Zero-range trimers of three nucleons of total spin and isospin 1/2

Three nucleons of total spin and isospin 1/2 are at rest in the continuum, with orbital angular momentum L = 0. Units are MeV and fm, with ħ²/2m = 20.74. The spin-singlet and spin-triplet pairs have zero-range s-wave forces, which act only while the third particle's wave number q is below Λ = 2.5. The scattering length is a₁ = −5, −10, −23.7, ∞, 20 or 6 for the first, with a₂ = 5.4. Enclose the trimers' energies E = −B.

Bounds and ranges are rounded outwards (lower ends down, upper ends up), with λ and each entry of Schur's maximum rounded up. Percentage excesses come from the printed bounds.

Counting levels. Below the dimer threshold, the number of levels under −B equals the number of eigenvalues above 1 of the Skorniakov–Ter-Martirosian kernel K(q, q′) on 0 < q < Λ (Birman–Schwinger). With k = ħ²/2m, a pair ij and its spectator l have kinetic energy κp² + νq², where κ = kᵢ + kⱼ and ν = kₗ + kᵢkⱼ/κ, and d(q) is the pair's inverse scattering amplitude. Passing a particle k from a pair κ to a pair κ′ contributes w/(π sin φ) times the Legendre function Q₀(z) = artanh(1/z), where sin φ = k/√(κκ′) and w counts the spin-weighted exchanges:
spin-singlet has κ = 41.48 and ν = 31.11, so d₁(q) = √(0.75q² + 0.02411B) − 1/a₁;
spin-triplet has κ = 41.48 and ν = 31.11, so d₂(q) = √(0.75q² + 0.02411B) − 1/a₂;
w = 1/2 and sin φ ≈ 0.5000 give K₁₁ ≈ 0.3183 Q₀[(41.48q² + 41.48q′² + B)/(41.48qq′)]/√(d₁(q) d₁(q′));
w = 3/2 and sin φ ≈ 0.5000 give K₁₂ ≈ 0.9549 Q₀[(41.48q² + 41.48q′² + B)/(41.48qq′)]/√(d₁(q) d₂(q′));
w = 1/2 and sin φ ≈ 0.5000 give K₂₂ ≈ 0.3183 Q₀[(41.48q² + 41.48q′² + B)/(41.48qq′)]/√(d₂(q) d₂(q′)).
K is symmetric. These decimals are rounded, and everything is calculated from the unrounded κ, ν and sin φ.

Scale invariance. At B = 1/a = 0 and without the cut-off, each block multiplies q^(is − 1/2) by 2w sinh(φs)/[s sin 2φ cosh(πs/2)]. At s = 0 these form the matrix [0.6046, 1.8138; 1.8138, 0.6046], whose top eigenvalue is at most λ = 2.419. It falls to 1 at s₀ ∈ [1.00623, 1.00624], so when every a is infinite there is an Efimov tower, with energy ratios tending to exp(2π/s₀) ≈ 515. Since Q₀ is positive and falls as B grows, Schur's test rules out levels below −B if d(q) ≥ λq√(ν/κ) for all q < Λ. Take a₁ = −23.7, where the threshold is at B ≈ 1.422. The worst q is Λ, so B ≤ max of κ(λΛ√(ν/κ) + 1/a)² − νΛ², that is of 926 and 1026.

Sharper tests. A trace of K² or K⁴ below 1 also excludes levels. For two-sided bounds, K is interpolated at n Gauss points on each of about 5 panels (more at shallower depths). Analyticity bounds the error in the Hilbert–Schmidt norm by a δ ∝ 3⁻ⁿ, and no eigenvalue moves by more. For the lowest level:
test | B ≥ | B ≤ | its excess over the best lower bound | time
Schur's test | – | 1026 | 8847% | <0.01 s
tr K² < 1 | – | 17.0 | 48% | 0.07 s
tr K⁴ < 1 | – | 12.1 | 5.5% | 0.08 s
n = 7, δ ≈ 0.064 | 6.6 | 16 | 40% | 0.1 s
n = 10, δ ≈ 0.0024 | 11.3 | 11.6 | 1.2% | 0.08 s
n = 14, δ ≈ 2.9×10⁻⁵ | 11.465 | 11.469 | 0.017% | 0.1 s
n = 19, δ ≈ 1.2×10⁻⁷ | 11.46702 | 11.46706 | 0.00035% | 0.2 s
At that level K's largest eigenvalues in size are about 1.000, −0.497, 0.181, −0.090 and 0.032; all but the 1 are slack in the traces. The leading eigenvector is 48% spin-singlet and 52% spin-triplet. As the depth below threshold shrinks, the three highest eigenvalues rise (uncertified; the trace runs over all, unrounded):
depth | first | second | third | tr K²
1000 | 0.0416 | 0.00015 | 6.7×10⁻⁷ | 0.002162
100 | 0.3768 | 0.0204 | 0.00123 | 0.1779
10 | 1.001 | 0.1811 | 0.0323 | 1.293
1 | 1.502 | 0.4422 | 0.1171 | 3.050
0.1 | 1.795 | 0.6187 | 0.1808 | 4.422
0.001 | 1.982 | 0.7204 | 0.2152 | 5.355

The spectrum, with n = 19 (14 for the last column) and up to five levels. Depths are measured from the threshold.
a₁ | threshold B | depths of the levels | any other is shallower than
−5 | 1.422 | [7.686, 7.687] | 0.0001
−10 | 1.422 | [9.112, 9.113] | 0.0001
−23.7 | 1.422 | [10.04, 10.05] | 0.0001
∞ | 1.422 | [10.77, 10.79] | 0.0001
20 | 1.422 | [11.71, 11.72] | 0.0001
6 | 1.422 | [14.19, 14.20] | 0.0001